Lehmann's bounds on two ¹Σg⁺ levels of Ne₂¹⁸⁺ at R = 0.2 bohr

Two electrons move in the continuum around fixed nuclei: Ne(1) and Ne(2) are a distance R apart, where R = 0.2. In atomic units Ĥ = h₁ + h₂ + 1/r₁₂, with h = −∇²/2 − 10/r_Ne(1) − 10/r_Ne(2). Energies omit the nuclear repulsion, 100/0.2 = 500. The point group is D∞h, of whose rotations about the z axis only multiples of 45° are used to sort the states. In the sector ¹Σg⁺ (totally symmetric), the levels are E₀ ≤ E₁ ≤ …, with each multiplet counted once. Enclose the lowest few together.

Energy bounds are rounded outwards (lower ones and ρ down, upper ones up), and certified gaps are rounded up. The height above E₀ and its percentage come from the printed bounds.

The states of h below −9.9 are counted by the eigenvalues above 1 of its Birman–Schwinger kernel. Expanding that in 1300 Sturmians, with a bound on the rest, shows that eigenvalue number 31 is at most 0.936, so there are only 30: 6×σg + 4×σu + 4×πu + 2×πg + 2×δg + δu + φu. Gaussian orbitals |i⟩ approximate those, and πg + 2×σg + σu + πu more allow for correlation. Bounds on their residuals prove h ≥ Σ eᵢ|i⟩⟨i| − 9.9(1 − P), where P projects on all 37. These are the main ones used below, with their radius about the centre of charge and their e:

orbital | √⟨r²⟩ | e
1σg | 0.155 | −110.267
1σu | 0.219 | −66.757
2σg | 0.447 | −36.087
3σg | 0.52 | −23.578
4σg | 0.90 | −17.769
5σg | 1.1 | −13.080
6σg | 1.5 | −10.545

Without repulsion a configuration has its bare energy, the sum of its e. A state with an electron outside P is only known to lie above −110.267 − 9.9 = −120.167, a ceiling on every bound from these orbitals. Bazley's projection restores part of the repulsion: by Cauchy–Schwarz, 1/r₁₂ is at least the operator that is (Q r₁₂ Q)⁻¹ on a set Q of configurations and 0 elsewhere, so that replacement lowers every level.

Alone in Q, a configuration is lifted by 1/⟨r₁₂⟩, which is less than its true ⟨1/r₁₂⟩, while the others stay at their bare energies. The lowest few are:

sector | configuration | bare | ⟨r₁₂⟩ | bare + 1/⟨r₁₂⟩ | ⟨1/r₁₂⟩
¹Σg⁺ | (1σg)² | −110.267 − 110.267 = −220.534 | 0.1989 | −215.51 | 6.62
¹Σg⁺ | 1σg 2σg | −110.267 − 36.087 = −146.354 | 0.4363 | −144.06 | 3.14
¹Σg⁺ | 1σg 3σg | −110.267 − 23.578 = −133.845 | 0.5023 | −131.85 | 2.50
¹Σg⁺ | (1σu)² | −66.757 − 66.757 = −133.514 | 0.2776 | −129.91 | 5.12
¹Σg⁺ | 1σg 4σg | −110.267 − 17.769 = −128.036 | 0.8561 | −126.87 | 1.61
¹Σg⁺ | 1σg 5σg | −110.267 − 13.080 = −123.347 | 1.005 | −122.35 | 1.37
¹Σg⁺ | 1σg 6σg | −110.267 − 10.545 = −120.812 | 1.430 | −120.11 | 0.975

That projection supplies a ρ ≤ Eₙ. Take the lowest n Ritz functions ψ of K correlated Gaussians, with upper bounds λ and residuals r = (Ĥ − λ)ψ. If their matrix of (Ĥ − x)(Ĥ − ρ) has k negative eigenvalues, then at least k levels lie between x and ρ, so Eₙ₋ₖ > x. That is Lehmann's bound. Even with half its kinetic energy, h is certified to stay above −162. So with T the electrons' kinetic energy and any s > 0, Ĥ + c ≥ (T + s)/2 for c = 324 + s/2. Dividing the product by Ĥ + c gives a weighted bound, in which (ρ + c)μ takes the place of ‖r‖² when x is near λ, for a certified μ ≥ 2⟨r|(T + s)⁻¹|r⟩. For comparison, "one by one" estimates the gap from applying that to single functions from the top down, each taking as its ρ the better of the result for the level above and Bazley's bound on it.

¹Σg⁺ has 8·9/2 (σg⊗σg) + 5·6/2 (σu⊗σu) + 5·6/2 (πu⊗πu) + 3·4/2 (πg⊗πg) + 2·3/2 (δg⊗δg) + 1·2/2 (δu⊗δu) + 1·2/2 (φu⊗φu) = 77 configurations. With Q made from the lowest orbitals:

orbitals | size of Q | E₀ ≥ | E₁ ≥ | E₂ ≥
1 | 1 | −215.507 | −146.354 | −133.845
2 | 2 | −215.325 | −146.354 | −133.845
4 | 3 | −215.283 | −146.354 | −133.845
5 | 5 | −215.154 | −143.950 | −133.845
7 | 10 | −215.123 | −143.925 | −131.845
13 | 14 | −215.106 | −143.923 | −131.845
18 | 28 | −215.062 | −143.811 | −131.753
30 | 49 | −215.041 | −143.778 | −131.745
33 | 59 | −214.981 | −143.748 | −131.631
37 | 77 | −214.501 | −143.438 | −131.612

Take n = 2, ρ = −131.62, s = 100 and c = 374. In brackets is each Ritz value's gap to its weighted lower bound, with both rounded outwards:

K | λ₀ | λ₁ | seconds
8 | −213.618 (2.229) | −142.804 (17.958) | 0.5
16 | −213.954 (0.443) | −143.181 (4.235) | 1
32 | −214.012 (0.053) | −143.273 (0.451) | 2.1
64 | −214.0192 (0.0051) | −143.282 (0.044) | 4.8
128 | −214.01980 (0.00050) | −143.2834 (0.0043) | 15
256 | −214.019855 (0.000040) | −143.28355 (0.00039) | 57

At K = 256, the certified gaps compare with the estimates from the matrix's diagonal alone:

level | ‖r‖²/(ρ − λ) | unweighted gap | μ(ρ + c)/(ρ − λ) | weighted gap | one by one
E₀ | 59.9/82.399855 ≈ 0.73 | 0.73 | 1.31×10⁻⁵·242.38/82.399855 ≈ 3.9×10⁻⁵ | 0.000040 | 4.3×10⁻⁵
E₁ | 49.4/11.66355 ≈ 4.2 | 4.3 | 1.83×10⁻⁵·242.38/11.66355 ≈ 0.00038 | 0.00039 | 0.00038

level | leading configurations (uncertified) | best enclosure | height above E₀
E₀ | (1σg)² over 99% | [−214.019895, −214.019855] | —
E₁ | 1σg 2σg over 99% | [−143.28394, −143.28355] | [70.735915, 70.736345] (±0.00030%)